Onsager's bound for 24 line charges in a round harmonic trap

24 classical line charges (or point vortices) move in a plane: 20 of kind A (charge q = 1) and 4 of kind B (charge q = 8). A pair at distance r has the energy −qq′ ln r, and the trap gives each particle qρ²/2, where ρ is its distance from the centre. Enclose the lowest energy E₀.

Bounds are rounded outwards (lower ones down, upper ones up). Gaps come from the printed bounds.

Onsager's idea is to smear each charge over a disc of radius a. By Newton's theorem that can only lower the repulsions, and it adds the self-energy q²(1/8 − ½ ln a). The result is a charged fluid, whose energy is convex in its density, so it can't lie below the fluid's equilibrium.

The fluid. A layer that encloses the charge y balances at ρ² = y, and adds (y/2)(1 − ln y) per unit charge, whose integral is y²(3/8 − ¼ ln y). Here y runs from 0 to 52, so ρ runs from 0 to 7.2111 and the energy is −1657.041.

Smearing also raises a particle's trap energy by (1/4)qa². The two costs are least at a² = q, when the disc has the fluid's density, and then total q²(3/8 − ½ ln a). The table uses the unrounded a.
kind | a | cost each | cost in all
A | 1 | 0.375 | 7.500
B | 2.8284 | −9.27106 | −37.084
Subtracting (−29.584) gives E₀ ≥ −1627.457.

The best of 300 numerical descents gives −1627.457 ≤ E₀ ≤ −1627.071. Its particles lie at these ρ:
kind | fluid | crystal | 2a | median distance to the nearest particle of any kind
A | 0.00–7.21 | 4 at 4.94, 16 at 6.17–6.49 | 2.00 | 1.72
B | 0.00–7.21 | 2 at 2.74, 2 at 4.63 | 5.66 | 3.55

Overlapping discs account for 10.1% of the gap (uncertified, from unrounded values): 14 AA pairs within 2.00, the closest at 1.63 (5.3%); 20 AB pairs within 3.83, the closest at 3.55 (3.0%) and 5 BB pairs within 5.66, the closest at 5.39 (1.8%). The rest is the smeared crystal's energy above the fluid's. Relative to Σq² = 276, the gap is 0.14%. Other shapes, each at its best size, do no better:
smearing | lower bound | gap
hollow rings | −1640.8 | 5.0%
Gaussian clouds | −1632.79 | 2.1%
discs of one radius, 2.304 | −1645.4 | 6.6%